An acceptor in a spherical valence band

The Luttinger parameters are γ₁ = 1 and γ₂ = γ₃ = 0.2. With spin-3/2 matrices J, in effective atomic units, H = 0.75p² − 0.2(p·J)² − 1/r. Enclose E, the lowest level with total angular momentum F = 7/2 and even parity, in the 3D continuum.

Bounds are rounded outwards (lower ones down, upper ones up), and each ε up to which W ≥ 0 is proved is rounded down. Gaps and percentages come from the printed numbers.

The bands' inverse masses are 0.6 and 1.4. The kinetic energy is ½p·Gp for a 12×12 matrix G, whose symmetric choice has eigenvalues 0.2 (×4), 1.2 (×6) and 2 (×2). The momenta commute, so 0.4iε_abc J_c can be added to G_ab for free, which makes them 0.6 (×10) and 3 (×2).

The kinetic energy is at least 0.3p², and the sector's lowest Coulomb level has n = 3, so E ≥ −1/(2·0.6·3²) ≥ −0.09260. From above, the trial function r² e^(−λr) with nℓ = 3d has ⟨H⟩ = (39/70)λ² − (1/3)λ, and λ = 0.3 gives E ≤ −0.04985.

To prove E ≥ ε, show that H − ε has no negative eigenvalue. For a share t of the kinetic energy, write H − ε = [t(p² + λ²)/2 − 1/r] + W. The bracket is diagonal in the Sturmians, which are Coulomb functions with the common exponent λ and ⟨1/r⟩ = 1. Its entries are tλn − 1, with n = radial nodes + ℓ + 1, so only the first few are negative. W is a sum of squares ‖Xψ‖². Projecting each Xψ on a few Sturmians can only lower it, and leaves a finite matrix (Bazley–Fox).

Take t = 0.59, λ = 0.47 and ε = −0.06517, so that W = ½p·(G − 0.59)p + 0.0000045. Drop the last term, which is positive. Let c₁ to c₈ be ψ's coefficients on (nℓ) = 3d, 4d, 5d, 5g, 6d, 6g, 7d, 7g. The bracket is nonnegative on all others, and on these it gives
  −0.1681c₁² + 0.1092c₂² + 0.3865c₃² + 0.3865c₄² + 0.6638c₅² + 0.6638c₆² + 0.9411c₇² + 0.9411c₈².
Projected on n ≤ 6, the term in p·(G − t)p adds
  0.3666(c₁ + 0.3844c₂ − 0.06369c₃ + 0.9385c₄ − 0.1248c₅ + 0.3561c₆ − 0.06240c₇ + 0.1392c₈)²
  + 0.4061(c₂ + 0.4020c₃ − 0.04898c₄ − 0.3247c₅ + 0.9264c₆ − 0.1623c₇ + 0.3621c₈)²
  + 0.3706(c₃ − 0.1219c₄ + 0.006653c₅ − 0.001256c₆ − 0.4038c₇ + 0.9008c₈)²
  + 0.01761(c₄ + 0.2088c₆ − 0.04582c₈)²
  + 0.006023(c₅ − 0.1888c₆ + (2/3)c₇ − 0.4427c₈)²
  + 0.01318(c₆ + (√22/11)c₈)²
  + 0.002350(c₇)²
  + 0.01046(c₈)².
The sum has the diagonal 0.199, 0.569, 0.824, 0.733, 0.718, 1.07, 1.02, 1.32. Eliminating c₈ down to c₁ gives the pivots 1.32, 0.998, 1.05, 0.699, 0.722, 0.675, 0.365, 0.021. With no negative pivots, E ≥ −0.06517.

Now every square is projected on n ≤ N + 1. The upper bound is Rayleigh–Ritz's on n ≤ N, with its own λ, and both are checked in interval arithmetic.
N | functions | λ | t | lower | upper | gap/binding | seconds, given λ
3 | 1 | 0.5 | 0.52 | −0.0651 | −0.049 | 0.26 | 0.1
4 | 2 | 0.45 | 0.598 | −0.0635 | −0.049 | 0.23 | 0.07
5 | 4 | 0.45 | 0.598 | −0.062947 | −0.06267 | 0.0044 | 0.08
7 | 8 | 0.6 | 0.34 | −0.062869 | −0.0628489 | 3.2e-4 | 0.09
9 | 12 | 0.6 | 0.34 | −0.0628579 | −0.0628543 | 5.7e-5 | 0.1
12 | 18 | 0.6 | 0.34 | −0.06285604 | −0.062855574 | 7.4e-6 | 0.1
16 | 26 | 0.8 | 0.19 | −0.062855665 | −0.062855638 | 4.3e-7 | 0.1
The binding energy obeys 0.062855638 ≤ −E ≤ 0.062855665, and relative gaps use its lower end. The earlier lower bounds fall short of the best upper one by 47% (heaviest mass) and 3.7% (the worked projection).

At N = 9 and λ = 0.6, a small t leaves more Sturmians with tλn < 1, and a large t makes W ≥ 0 fail sooner:
t | 1/(tλ) | W ≥ 0 is proved up to ε = | lower
0.03 | 55.6 | −0.00540 | none found
0.09 | 18.5 | −0.01620 | none found
0.2 | 8.33 | −0.03600 | −0.0628604
0.34 | 4.90 | −0.06120 | −0.0628579
0.46 | 3.62 | −0.08280 | −0.0829

The best Ritz function's moments (uncertified), with the first trial's in brackets, are ⟨1/r⟩ ≈ 0.126 (0.100), ⟨r⟩ ≈ 9.40 (11.7) and ⟨p²⟩ ≈ 0.176 (0.0900). The weights of ℓ = 2 and 4 are 0.7777 and 0.2223.

Other levels, bounded the same way:
sector | level | lower | upper | level − E ≥ | ≤
F = 3/2, even | 1 | −0.585421 | −0.585404 | −0.522566 | −0.522548
F = 3/2, odd | 1 | −0.196923 | −0.196917 | −0.134068 | −0.134061
F = 5/2, odd | 1 | −0.140356 | −0.140349 | −0.077501 | −0.077493

Varying a factor on γ₂ and γ₃:
factor | binding at least | at most
0.3 | 0.054724 | 0.054729
0.6 | 0.056203 | 0.056204
0.9 | 0.060567 | 0.060569
1 | 0.062855 | 0.062856